Free energy of the three-state Potts ferromagnet on the kagome lattice

The infinite kagome lattice has sites A, B and C in each cell (x,y). The bonds are A–B, A–B(−1,0), A–C, A–C(0,−1), B–C, B–C(1,−1) and their translates, where a bare letter means cell 0. Each site has one of the colours a, b, c, and δᵢⱼ is 1 for equal colours and 0 otherwise. The Boltzmann weight has a factor (5/2)^δᵢⱼ for each bond. Z sums these weights on a box of N sites with free boundaries. Bound p = lim (ln Z)/N, which is −βf per site.

Bounds are rounded outwards (lower ones down, upper ones up). Gaps and percentages come from the printed numbers.

Give the states a, b, c independent probabilities (12/13, 1/26, 1/26) on every site. By Gibbs–Bogoliubov, p is at least any state's entropy plus its mean log weight, here 0.3245 + (289/169) ln(5/2), so p ≥ 1.8914.

Order the sites by y, then x, then letter, and write the weight as a product of one factor W per site, which depends on that site and on a few earlier ones, its shield. Summing over the last site turns its W into a number R(shield), and so on backwards, so each site multiplies Z by between min R and max R. Moving a positive factor from some sites in one W to their translates in another leaves p unchanged, and can make R more even. Each site is numbered 0, and its shield 1, 2, … is the first k of its list.
A: B(−1,0), C(0,−1), C(1,−1), C(−1,0), C(2,−1), C(−2,0), C(3,−1), C(−3,0)
B: A, C(1,−1), C(2,−1), C(−1,0), C(3,−1), C(−2,0), C(4,−1), C(−3,0)
C: B, A, C(−1,0), C(2,−1), C(−2,0), C(1,−1), C(3,−1), C(−3,0)
Shield states are listed up to permuting the colours.

With nothing moved, only the sites that interact with site 0 matter.
A: W = (5/2)^(δ₀₁ + δ₀₂), so R(aa) = 25/4 + 2 = 33/4, R(ab) = 2×5/2 + 1 = 6.
B: W = (5/2)^(δ₀₁ + δ₀₂), so R(aa) = 25/4 + 2 = 33/4, R(ab) = 2×5/2 + 1 = 6.
C: W = (5/2)^(δ₀₁ + δ₀₂), so R(aa) = 25/4 + 2 = 33/4, R(ab) = 2×5/2 + 1 = 6.
Hence 6 × 6 × 6 ≤ e^(3p) ≤ 33/4 × 33/4 × 33/4, and 1.791 ≤ p ≤ 2.111.

At k = 2, move factors from 1,2 of A to 0,2 of B and 1,2 of C to 0,1 of B.
A: W = (5/2)^(δ₀₁ + δ₀₂) · (3/4)^δ₁₂, so R(aa) = 75/16 + 2×3/4 = 99/16, R(ab) = 2×5/2 + 1 = 6.
B: W = (5/2)^(δ₀₁ + δ₀₂) · (4/3)^(δ₀₁ + δ₀₂), so R(aa) = 100/9 + 2 = 118/9, R(ab) = 2×10/3 + 1 = 23/3.
C: W = (5/2)^(δ₀₁ + δ₀₂) · (3/4)^δ₁₂, so R(aa) = 75/16 + 2×3/4 = 99/16, R(ab) = 2×5/2 + 1 = 6.
Hence 6 × 23/3 × 6 ≤ e^(3p) ≤ 99/16 × 118/9 × 99/16, and 1.873 ≤ p ≤ 2.073.

At k = 3, move factors from 1,2 of A to 0,2 of B; 1,3 of A to 0,3 of B; 2,3 of A to 3,0 of C; 1,2 of B to 0,3 of A and 1,2 of C to 0,1 of B.
A: W = (5/2)^(δ₀₁ + δ₀₂) · (8/11)^δ₁₂ · (11/13)^(δ₁₃ + δ₂₃) · (7/4)^δ₀₃, so R(aaa) = 1925/338 + 2×88/169 = 2277/338, R(aab) = 50/11 + 14/11 + 8/11 = 72/11, R(aba) = R(abb) = 385/104 + 55/26 + 11/13 = 693/104, R(abc) = 2×5/2 + 7/4 = 27/4.
B: W = (5/2)^(δ₀₁ + δ₀₂) · (11/8)^(δ₀₁ + δ₀₂) · (13/11)^δ₀₃ · (4/7)^δ₁₂, so R(aaa) = 7.9799 + 2×0.5714 ≈ 9.123, R(aab) = 6.7522 + 0.6753 + 0.5714 ≈ 7.999, R(aba) = R(abb) = 4.0625 + 3.4375 + 1 = 8.500, R(abc) = 2×3.4375 + 1.1818 ≈ 8.057.
C: W = (5/2)^(δ₀₁ + δ₀₂) · (13/11)^δ₀₃ · (8/11)^δ₁₂, so R(aaa) = 650/121 + 2×8/11 = 826/121, R(aab) = 50/11 + 104/121 + 8/11 = 742/121, R(aba) = R(abb) = 65/22 + 5/2 + 1 = 71/11, R(abc) = 2×5/2 + 13/11 = 68/11.
Hence, rounding outwards, 72/11 × 7.998 × 742/121 ≤ e^(3p) ≤ 27/4 × 9.123 × 826/121, and 1.923 ≤ p ≤ 2.014.

Next, arbitrary moved factors are optimized for each side separately, the lower one by a local search. The upper bound is then the Markov entropy decomposition, which replaces the entropy per site by that of a site given its shield. Gaps are relative to Δ = p − 1.7095, the gain over uniformly random states, which is 0.255 at the midpoint of the best bounds.
k | shield states | p ≥ | p ≤ | gap/Δ | time
2 | 6 | 1.923 | 2.070 | 58% | 0.2 s
3 | 15 | 1.936 | 2.000 | 25% | 0.2 s
4 | 42 | 1.948 | 1.987 | 15% | 0.3 s
5 | 123 | 1.955 | 1.977 | 8.6% | 0.7 s
6 | 366 | 1.959 | 1.971 | 4.7% | 3 s
7 | 1,095 | 1.9614 | 1.9662 | 1.9% | 27 s
8 | 3,282 | 1.9622 | 1.9660 | 1.5% | 29 s

Adding C(3,−1) for A, C(4,−1) for B and C(3,−1) for C at k = 7 divides the gap by 2.5, while adding C(−3,0) for A, C(−3,0) for B and C(−3,0) for C at k = 8 removes 21% of it. The Bethe approximation, 1.9202, lies 16% of Δ below the best lower bound. At k = 6, the upper bound is 2.111 with nothing moved, no better with one-site factors, 1.978 with pairs, 1.972 with triples and 1.971 with four-site factors, as with all factors.

The local distribution that attains the k = 8 upper bound has, uncertified, ⟨δᵢⱼ⟩ = 0.676, against 0.855 in the product state. With the weight (5/2)^(δᵢⱼ) changed to w^(δᵢⱼ), w = 25/11 gives p ≤ 1.8436 and w = 11/4 gives p ≤ 2.1030. As p is convex in ln w, with slope 2⟨δᵢⱼ⟩, chords to p ≥ 1.9622 prove 0.62 ≤ ⟨δᵢⱼ⟩ ≤ 0.74, averaged over bonds. For the entropy s = p − 2⟨δᵢⱼ⟩ ln(5/2) that means 0.60 ≤ s ≤ 0.83, out of ln 3 = 1.099.